Boundary terms in a cluster bound for the Hubbard model on the triangular tube at n = 13/9

Spin-½ electrons move on an infinite one-dimensional lattice with sites A, B and C in each cell. Each cell's bonds, with the far end's cell offset in brackets, are of two types:
  α (legs): A–A(1), B–B(1), C–C(1), with t = 1
  β (rungs): A–B, A–C, B–C, with t = 0.5
Each site has four bonds.

  H = −Σ_bonds t T_ij + Σ_sites U d_i,

with T_ij = Σ_σ (c†_iσ c_jσ + h.c.), n_i = n_i↑ + n_i↓ and d_i = n_i↑ n_i↓. Here U = 2. There are n = 13/9 electrons per site, or 13/3 per cell, and e is the ground-state energy per site.

Take the cluster A0 A1 B1 C1 A2, with sites numbered 1 to 5 in that order. Sites are named by position, so B1 is site B of cell 1. Which equalities between the means of equivalent operators raise its lower bound on e most, starting from equal weights?

Bounds are rounded outwards (lower ones down, upper ones up). Gaps and percentages come from the printed numbers.

Averaging a ground state over the lattice's symmetries keeps its energy and gives equivalent terms equal means. All sites are equivalent. So if a cluster operator h has the same total coefficient, for each type of term, as one cell of H − μ Σ n_i, then 3e − (13/3)μ = ⟨h⟩, which is at least the lowest level λ of h over all sectors of particle number and Sᶻ. Each bound has its own best μ, and a cluster's means refer to a mixture of the lowest states of h with the right density. The cluster has the bonds α 12 25, β 23 24 34. Equal weights give
  h = −1.5(T_12 + T_25) − 0.5(T_23 + T_24 + T_34) + 1.2(d_1 + d_2 + d_3 + d_4 + d_5) − μ[0.6(n_1 + n_2 + n_3 + n_4 + n_5)],
and e ≥ −0.5859 at μ ≈ 2.80. The largest sector has 100 states. Some of the means that should agree are (uncertified)
  d_1 0.547, d_2 0.261, d_3 0.577;
  T_23 0.371, T_34 0.703;
  n_1 1.505, n_2 1.065, n_3 1.574.

Upper bounds come from trial states. Uncorrelated sites, filled at random so as to minimize just the on-site terms, have energy 8/9. A Hartree–Fock state with no appreciable local spins and about equal densities on all sites gives e ≤ −0.0544. Matrix-product states of bond dimension 16, 40 and 100 give e ≤ 0.0194, −0.0281 and −0.0498. A gap is the distance from a lower bound to −0.0544, relative to the energy 8/9 + 0.0544 ≈ 0.9433 gained over the uncorrelated sites.

If operators F and G are equivalent in the lattice, a multiple of F − G may be added to h, and the best one forces ⟨F⟩ = ⟨G⟩. Below, operators are averaged over the permutations generated by (3 4) and (1 5). We write S_i for the spin at i, X_ij = Σ_σ (c†_iσ c_jσ + h.c.) n_i,−σ, Y_ij = Σ_σ (c†_iσ c_jσ + h.c.)(n_i,−σ − n_j,−σ)² and S_ij = ½ c†_i σ c_j + h.c. (σ being the Pauli matrices). For the five types of operator whose means disagree most, among simple ones on up to three orbitals, imposing just the most violated relation gives
  n_3 n_4 − n_2 n_3, with mean 0.686: e ≥ −0.4645;
  n_3 − n_2, with mean 0.509: e ≥ −0.4111;
  X_34 − X_23, with mean 0.499: e ≥ −0.5305;
  n_3 d_4 − n_3 d_2, with mean 0.376: e ≥ −0.5078;
  X_12 − X_21, with mean 0.341: e ≥ −0.5186.
Each step below makes such trials and keeps the best, reoptimizing all coefficients. An arrow is a translation, and ~ another symmetry.
step | F | G | their sites | ⟨F⟩, ⟨G⟩ before | both after | lower bound | its rise as a share of the starting gap
1 | n_3 | n_2 | B1 ~ A1 | 1.574, 1.065 | 1.427 | −0.4111 | 33%
2 | n_3 d_2 | n_3 d_4 | B1 A1 ~ B1 C1 | 0.685, 0.481 | 0.665 | −0.3881 | 4.3%
3 | Y_23 | Y_34 | A1 B1 ~ B1 C1 | 0.234, 0.064 | 0.195 | −0.3849 | 0.6%
4 | n_3 d_4 | n_2 d_3 | B1 C1 ~ A1 B1 | 0.681, 0.628 | 0.682 | −0.3755 | 1.8%
5 | d_2 T_34 | d_3 T_24 | A1 B1 C1 ~ B1 A1 C1 | 0.256, 0.191 | 0.219 | −0.3747 | 0.2%
6 | n_3 T_24 | n_2 T_34 | B1 A1 C1 ~ A1 B1 C1 | 0.736, 0.713 | 0.729 | −0.3741 | 0.1%
7 | n_1 d_2 | n_2 d_1 | A0 A1 ~ A1 A0 | 0.617, 0.597 | 0.613 | −0.3738 | 0.1%
8 | X_12 | X_21 | A0 A1 ~ A1 A0 | 0.830, 0.814 | 0.822 | −0.3735 | 0.1%
9 | S_2·S_34 | S_3·S_24 | A1 B1 C1 ~ B1 A1 C1 | −0.054, −0.061 | −0.057 | −0.3733 | 0.04%
10 | d_3 S_2·S_4 | d_2 S_3·S_4 | B1 A1 C1 ~ A1 B1 C1 | −0.010, −0.014 | −0.009 | −0.3732 | 0.02%

At step 2 the largest mismatch, 0.396 between n_2 T_34 and n_3 T_24, would have gained 0.0023, against 0.0230 for the one kept. Steps 2, 3, 4, 5, 6, 7, 8, 9 and 10 bring in operators that h did not contain. Rounded to three decimals, the final certificate, at μ = 3.987, adds to h
  2.697(n_3 − n_2) + 0.837(n_3 d_2 − n_3 d_4) + 0.001(Y_23 − Y_34) + 0.528(n_3 d_4 − n_2 d_3) + 0.519(d_2 T_34 − d_3 T_24) + 0.229(n_3 T_24 − n_2 T_34) + 0.112(n_1 d_2 − n_2 d_1) + 0.095(X_12 − X_21) + 0.174(S_2·S_34 − S_3·S_24) + 0.169(d_3 S_2·S_4 − d_2 S_3·S_4).
With 0, 1, 2, … electrons the lowest levels are about 0.00, −6.33, −12.08, −14.28, −15.97, −17.33, −18.396, −18.396, −18.397, −18.372, −17.92. The proved minimum gives e ≥ [−18.3971 + 3.987 × 13/3]/3 ≥ −0.3734. A separate certificate, not shown, has less rounded coefficients, and its own minimum over all particle numbers gives −0.3732.

Optimizing the weights of H's terms imposes 5 relations and gives −0.3762. Whole families, with P_ij = c†_i↑ c†_i↓ c_j↓ c_j↑ + h.c. and R_kij = c†_k↑ c†_k↓ (c_i↓ c_j↑ + c_j↓ c_i↑) + h.c., add to that:
family | more relations | lower bound | share of that gap closed
+ X_ij | 4 | −0.3733 | 0.9%
+ S_i·S_j | 1 | −0.3740 | 0.7%
+ n_k S_i·S_j | 1 | −0.3743 | 0.6%
+ n_i d_j | 4 | −0.3744 | 0.6%
+ Y_ij | 1 | −0.3746 | 0.5%
+ n_i n_j | 1 | −0.3747 | 0.5%
+ d_i d_j | 1 | −0.3747 | 0.5%
+ d_k S_i·S_j | 1 | −0.3751 | 0.3%
+ P_ij | 1 | −0.3752 | 0.3%
+ R_kij | 1 | −0.3759 | 0.1%
+ the families on up to two orbitals together | 13 | −0.3731 | 1.0%
+ the families on up to three orbitals together | 19 | −0.3730 | 1.0%
The first eight families' largest mismatches at the optimized weights are X_34 0.504 against X_32 0.396; S_3·S_4 0.015 against S_2·S_3 −0.035; n_2 S_3·S_4 0.027 against n_3 S_2·S_4 −0.044; n_2 d_3 0.689 against n_3 d_4 0.629; Y_23 0.231 against Y_34 0.087; n_2 n_3 2.052 against n_3 n_4 1.989; d_2 d_3 0.224 against d_3 d_4 0.171; d_2 S_3·S_4 0.012 against d_3 S_2·S_4 −0.010.
The families d_k T_ij, n_k T_ij and S_k·S_ij, with three relations in all, gain next to nothing alone and have no row. The last row took 0.1 s from a warm start, and the ten chosen relations reach 99.9% of its gain over their starting point.

The gap 0.3186 of the best bound splits among the terms of H by the difference of their uncertified means:
term | coefficient per site | mean in the bound | in the best trial state | part of the gap
d_i | 2 | 0.496 | 0.522 | 0.052
T_ij on α bonds | −1 | 1.091 | 0.820 | 0.271
T_ij on β bonds | −0.5 | 0.548 | 0.556 | −0.004

Result: −0.3730 ≤ e ≤ −0.0544, a gap of 34%. The lower bound comes from adding the families on up to three orbitals together, by a separate certificate that is not shown.